Is there a bond in the 5gδ state of OHe⁹⁺?

An electron in ℝ³ has H = −½Δ − 8/r_A − 2/r_B in atomic units, with A and B fixed R apart. In ξ = (r_A+r_B)/R and η = (r_B−r_A)/R, the level that becomes 5g in the united atom, 5gδ, has axial angular momentum m = 2, no node in ξ and 2 nodes in η. With its energy E(R), does W = E + 16/R have a well, or dip under its limit at infinite R?

Bounds are rounded outwards (lower ones down, upper ones up), with distances after "good to" rounded up. The percentage and the limit on t come from the printed numbers, and are rounded down.

3dδ, 4fδ and 5gδ never cross, so at large R they end at −32/9 (n = 3 on A), −2 (n = 4 on A) and −32/25 (n = 5 on A), 5gδ with parabolic numbers n₁ = 0, n₂ = 2. There W ≈ −32/25 + 14/R − 15/(4R²) (uncertified), which repels at long range through the charges 2 and 7 of the fragments.

With E = −2p²/R², 2r_Ar_B(H−E) is the sum of X = −∂(ξ²−1)∂ + 4/(ξ²−1) + p²(ξ²−1) − 10Rξ on ξ > 1 and Y = −∂(1−η²)∂ + 4/(1−η²) + p²(1−η²) − 6Rη on |η| < 1. X's lowest eigenvalue α and Y's third β grow with p and cancel at the level, so 5gδ lies above a trial energy exactly when α + β > 0 there. On Laguerre and Legendre series, X and Y are diagonal plus a sum of squares. Dropping the squares beyond a cut gives exact floors under α and β, and zeroing the coefficients beyond it gives ceilings. At R = 50, cuts at N Laguerre and L Legendre terms give:
N | L | W ≥ | W ≤ | above −32/25?
2 | 16 | −3.742 | −0.693 | undecided
2 | 18 | −2.372 | −0.800 | undecided
2 | 20 | −1.759 | −0.886 | undecided
2 | 23 | −1.170 | −0.967 | yes
2 | 26 | −1.030 | −0.995 | yes
2 | 29 | −1.004 | −1.001 | yes

By the virial theorem the product RE falls as R grows, with slope −⟨−½Δ⟩. So a floor under E at R keeps W ≥ −32/25 inwards as far as (RE + 16)/(−32/25). From R = 50:
E(50) ≥ −1.33, so RW ≥ 50×(−1.33) + 16 = −50.5, good to 40.
E(40) ≥ −1.34, so RW ≥ 40×(−1.34) + 16 = −37.6, good to 30.
E(30) ≥ −1.36, so RW ≥ 30×(−1.36) + 16 = −24.8, good to 20.
E(20) ≥ −1.39, so RW ≥ 20×(−1.39) + 16 = −11.8, good to 10.
E(10) ≥ −1.52, so RW ≥ 10×(−1.52) + 16 = 0.8, which isn't negative.
These 5 steps (60 ms) prove W ≥ −32/25 for all R ≤ 50. They exclude neither a well above −32/25 nor one beyond 50. The 14/R alone would allow steps of 14/(32/25) ≈ 10.9; the first is 10, and the shortest but the last 10.

At R = 50, E ≤ −1.3214 lies at least 0.0414 under −32/25, which is at least 12.9% of the repulsion 16/50. Multiplying both charges by t and dividing R by t multiplies E by t² and the repulsion by t³, so 5gδ would dip under its limit for t < 0.129.